Anisotropic Rabi model with a Stark term: bounds on ⟨a†a⟩

A doublet (σz = ±1, σ₊ = σ₋† = |↑⟩⟨↓|) couples to an untruncated oscillator a. In units of a's quantum,
H = a†a + 0.5σz + 0.25σz a†a + 1.5(aσ₊ + a†σ₋) + 0.2(a†σ₊ + aσ₋).
Enclose ⟨a†a⟩ in the lowest of the states that H connects to |0,↓⟩ (no quanta).

Bounds are rounded outwards (lower ones down, upper ones up), and pivots are rounded down. Widths come from the printed numbers.

aσ₊ annihilates |0,↓⟩, and a†σ₊ and a†σ₋ alternately generate |0,↓⟩, |1,↑⟩, |2,↓⟩, |3,↑⟩, |4,↓⟩, …. In this chain d(n) = ⟨n|H|n⟩ and β(n) = ⟨n−1|H|n⟩², counting sites from 0.
|2j,↓⟩: d(2j) = 2j − 0.5 − 0.25(2j) = 1.5j − 0.5, β(2j) = 2.25(2j).
|2j+1,↑⟩: d(2j+1) = (2j+1) + 0.5 + 0.25(2j+1) = 2.5j + 1.75, β(2j+1) = 0.04(2j+1).
Thus d = −0.5, 1.75, 1, 4.25, 2.5, 6.75, 4, 9.25, … and β = 0, 0.04, 4.5, 0.12, 9, 0.2, 13.5, 0.28, ….

The lowest state is a trial state for H + εa†a, whose lowest level therefore obeys E(ε) ≤ E(0) + ε⟨a†a⟩. So E(0) is needed from above, and E(±ε) from below. The state ψ = (48, −85, 100, −14, 13, −1) has Σψ² = 19895 and Σdψ² = −1152 + 12643.75 + 10000 + 833 + 422.5 + 6.75 = 22754, and the links subtract 2(4080√0.04 + 8500√4.5 + 1400√0.12 + 182√9 + 13√0.2) ≥ 39768, so ⟨H⟩ ≤ (22754 − 39768)/19895 ≤ −0.8551. Its own value of a†a, (7225 + 20000 + 588 + 676 + 5)/19895 ≈ 1.43, is no bound.

For ε = 0.05, d(2j) = 1.6j − 0.5 and d(2j+1) = 2.6j + 1.8. For any weight q > 0, a link can lower the energy by at most qψ(n)² + (β/q)ψ(n−1)², by a completed square. So H ≥ diag R, with R(n) = d(n) − q(n) − β(n+1)/q(n+1) and q(0) = 0. The weights q(2j) = 0.625(2j) and q(2j+1) = 0.4(2j+1) give
R(2j) = 1.6j − 0.5 − 0.625(2j) − 0.1 = 0.35j − 0.6,
R(2j+1) = 2.6j + 1.8 − 0.4(2j+1) − 3.6 = 1.8j − 2.2.
Beyond site 5, R(n) ≥ R(6) = 0.45 ≥ x = −0.7863, so there the pivots of H − x, eliminated inwards by p(n) = d(n) − x − β(n+1)/p(n+1), are at least q(n). From q(6) = 3.75, rounding down:
p(5): 7.7863 − 13.5/3.75 → 4.1863
p(4): 3.4863 − 0.2/4.1863 → 3.4385
p(3): 5.1863 − 9/3.4385 → 2.5688
p(2): 1.8863 − 0.12/2.5688 → 1.8395
p(1): 2.5863 − 4.5/1.8395 → 0.1399
p(0): 0.2863 − 0.04/0.1399 → 0.0003
All are positive, so E(0.05) ≥ −0.7863.

For ε = −0.05, d(2j) = 1.4j − 0.5 and d(2j+1) = 2.4j + 1.7. The same q gives R(2j) = 0.15j − 0.6 and R(2j+1) = 1.6j − 2.3. Beyond site 5, R(n) ≥ R(6) = −0.15 ≥ x = −0.9293, and from q(6) = 3.75:
p(5): 7.4293 − 13.5/3.75 → 3.8293
p(4): 3.2293 − 0.2/3.8293 → 3.177
p(3): 5.0293 − 9/3.177 → 2.1964
p(2): 1.8293 − 0.12/2.1964 → 1.7746
p(1): 2.6293 − 4.5/1.7746 → 0.0935
p(0): 0.4293 − 0.04/0.0935 → 0.0014
So E(−0.05) ≥ −0.9293.

Hence ⟨a†a⟩ ≥ (−0.7863 + 0.8551)/0.05 = 1.376 and ⟨a†a⟩ ≤ (−0.8551 + 0.9293)/0.05 = 1.484. With more digits in the energies, and ⟨a†a⟩ ≈ 1.43 as the scale:
last site kept | ε | lower | upper | width/⟨a†a⟩
2 | ±0.1 | 0.82 | 1.99 | 0.82
2 | ±0.01 | −3.7 | 6.6 | 7.2
2 | ±0.001 | −50 | 53 | 72
5 | ±0.1 | 1.32 | 1.51 | 0.13
5 | ±0.01 | 1.405 | 1.464 | 0.041
5 | ±0.001 | 1.23 | 1.64 | 0.29
10 | ±0.1 | 1.32 | 1.51 | 0.13
10 | ±0.01 | 1.425 | 1.443 | 0.013
10 | ±0.001 | 1.4335 | 1.4354 | 0.0013

The curvature −E″(0) ≈ 1.7 adds about 1.7|ε| to the width at small ε, while errors in the energies are divided by |ε|. From the row with last site 10 and ε = ±0.001, 1.4335 ≤ ⟨a†a⟩ ≤ 1.4354.